Barta bounds for the 3sσ level of NeF¹⁸⁺ at R = 1.5

An electron in ℝ³ has H = −½Δ − 10/r_A − 9/r_B in atomic units, with A and B fixed 1.5 apart. With ξ = (r_A+r_B)/1.5 and η = (r_B−r_A)/1.5, 3sσ is f(ξ)g(η), where f has 2 nodes and g has no node. We enclose its energy E without any integral.

Bounds are rounded outwards (lower ones down, upper ones up). Gaps come from the printed bounds.

For E = −(8/9)p², 2r_Ar_B(H−E) acts on fg as the sum of
X = −(ξ²−1)∂² − 2ξ∂ + p²(ξ²−1) − 28.5ξ and Y = −(1−η²)∂² + 2η∂ + p²(1−η²) − 1.5η.
X's third eigenvalue α and Y's lowest β grow with p and cancel at 3sσ, so α + β ≥ 0 at some p proves E ≥ −(8/9)p². Barta's inequality, applied between the nodes, keeps them within the ranges of Xf/f and Yg/g for trial functions with the right numbers of nodes. These ratios have poles unless Xf and Yg vanish at the nodes.

From below, take p = 3.283, t = (ξ−1)/(ξ+1) in [0,1), and f = (ξ+1)^(3.3406) e^(−3.283ξ)h(t). Then Xf/f has the term (6.566×4.3406 − 28.5)ξ ≥ 0.0003796, and the rest is −25.2750 − 11.1596t − [t(1−t)²h″ + (1 − 8.4508t − 5.6812t²)h′]/h. Put h = (t−0.0564)(t−0.25091)exp(∫v dt) with v = ℓ + (t−0.0564)(t−0.25091)(0.0012), where ℓ ≈ 0.1106 − 0.0109t has the least degree that makes Xf vanish at 0.0564 and 0.25091. That makes the rest
−3.6696 − 0.0029t + 0.0045t² − 0.0015t³ + 0.0029t⁴ − 0.0004t⁵ + (3×10⁻⁵)t⁶ − (1×10⁻⁶)t⁷,
whose turning and end values are −3.6696 at t = 0, −3.6701 at 0.34 and −3.6670 at 1. Adding the ξ term's 0.0003796, α ≥ −3.670.
Put g = exp(∫v dη) with v = 0.8813 + 1.981η. Then Yg/g = 10.7781 − 1.5η − 10.7781η² − (1−η²)(2.7577 + 3.4917η + 3.9244η²) + 2η(0.8813 + 1.981η)
= 8.0204 − 3.2291η − 7.9828η² + 3.4917η³ + 3.9244η⁴,
whose turning and end values are 3.6994 at η = −1, 8.3271 at −0.19, 3.6986 at 0.84 and 4.2246 at 1. So β ≥ 3.698, α + β ≥ 0.028, and E ≥ −(8/9)(3.283)² ≥ −9.59. Here and below, coefficients are shown rounded, but each step and value uses the exact ones.

From above, take p = 3.25, and f = (ξ+1)^(3.384) e^(−3.25ξ)h(t). Then Xf/f has the term (6.5×4.384 − 28.5)ξ ≤ −0.004, and the rest is −25.38 − 11.4515t − [t(1−t)²h″ + (1 − 8.232t − 5.768t²)h′]/h. Put h = (t−0.0576)(t−0.2546)exp(∫v dt) with v = ℓ + (t−0.0576)(t−0.2546)(0.001), where ℓ ≈ 0.1250 − 0.0246t has the least degree that makes Xf vanish at 0.0576 and 0.2546. That makes the rest
−4.2162 + 0.1415t − 0.1851t² − 0.0284t³ + 0.0078t⁴ − 0.001t⁵ + (5×10⁻⁵)t⁶ − (1×10⁻⁶)t⁷,
whose turning and end values are −4.2162 at t = 0, −4.1904 at 0.36 and −4.2814 at 1. Adding the ξ term's −0.004, α ≤ −4.194.
Put g = exp(∫v dη) with v = 2.603 + 0.238η. Then Yg/g = 10.5625 − 1.5η − 10.5625η² − (1−η²)(7.0136 + 1.2390η + 0.0566η²) + 2η(2.603 + 0.238η)
= 3.5489 + 2.4670η − 3.1295η² + 1.2390η³ + 0.0566η⁴,
whose turning and end values are −3.2300 at η = −1, 4.1810 at 0.68, 4.1746 at 0.89 and 4.1820 at 1. So β ≤ 4.182, α + β ≤ −0.012, and E ≤ −(8/9)(3.25)² ≤ −9.388.

At p = 3.283, α's floor −3.670 becomes −9.97 with the node 0.0564 at 0.0464, −114.53 with the node 0.0564 at 0.0664, −59.85 with the node 0.25091 at 0.24091, −5.98 with the node 0.25091 at 0.26091 and −3.678 without the coefficient 0.0012. At p = 3.283, β's floor 3.698 becomes 2.46 without the coefficient 0.8813 and −0.27 without the coefficient 1.981. Without (ξ+1)^(3.3406), Xf/f would fall like −21.934ξ and give no bound.

Tuning p, the nodes and the polynomials in the two exponents, of the listed degrees in t and η, gives these bounds on E. It starts from a fit to the finite-difference results below. The slack is how far the floors lie under α and β at the true p.
degrees | lower | upper | gap/(−E) | slack under α, β | time
2, 0 | −11.7 | −7.8 | 41% | 0.0005, 6 | 0.1 s
2, 1 | −11.0 | −9.3 | 18% | 0.0005, 4 | 0.1 s
3, 2 | −9.58 | −9.39 | 2.0% | 1×10⁻⁶, 0.5 | 0.2 s
3, 3 | −9.428 | −9.401 | 0.29% | 1×10⁻⁶, 0.08 | 0.1 s
4, 4 | −9.4092 | −9.4024 | 0.072% | <10⁻⁶, 0.02 | 0.2 s
5, 6 | −9.4061 | −9.4033 | 0.030% | <10⁻⁶, 0.006 | 0.4 s
6, 8 | −9.40432 | −9.40369 | 0.0067% | <10⁻⁶, 0.001 | 0.4 s

Finite differences, uncertified, give E ≈ −9.40398 and α = −β ≈ −4.164, with f vanishing at t ≈ 0.057 and 0.254. At degree 2, the best Yg/g touches its floor at −1.00 (weight 0.08) and 0.84 (weight 0.92), the weights being the Lagrange multipliers of the search for the highest floor. As a distribution these have ⟨η⟩ = 0.69 and ⟨η²⟩ = 0.73, against the true 0.81 and 0.70.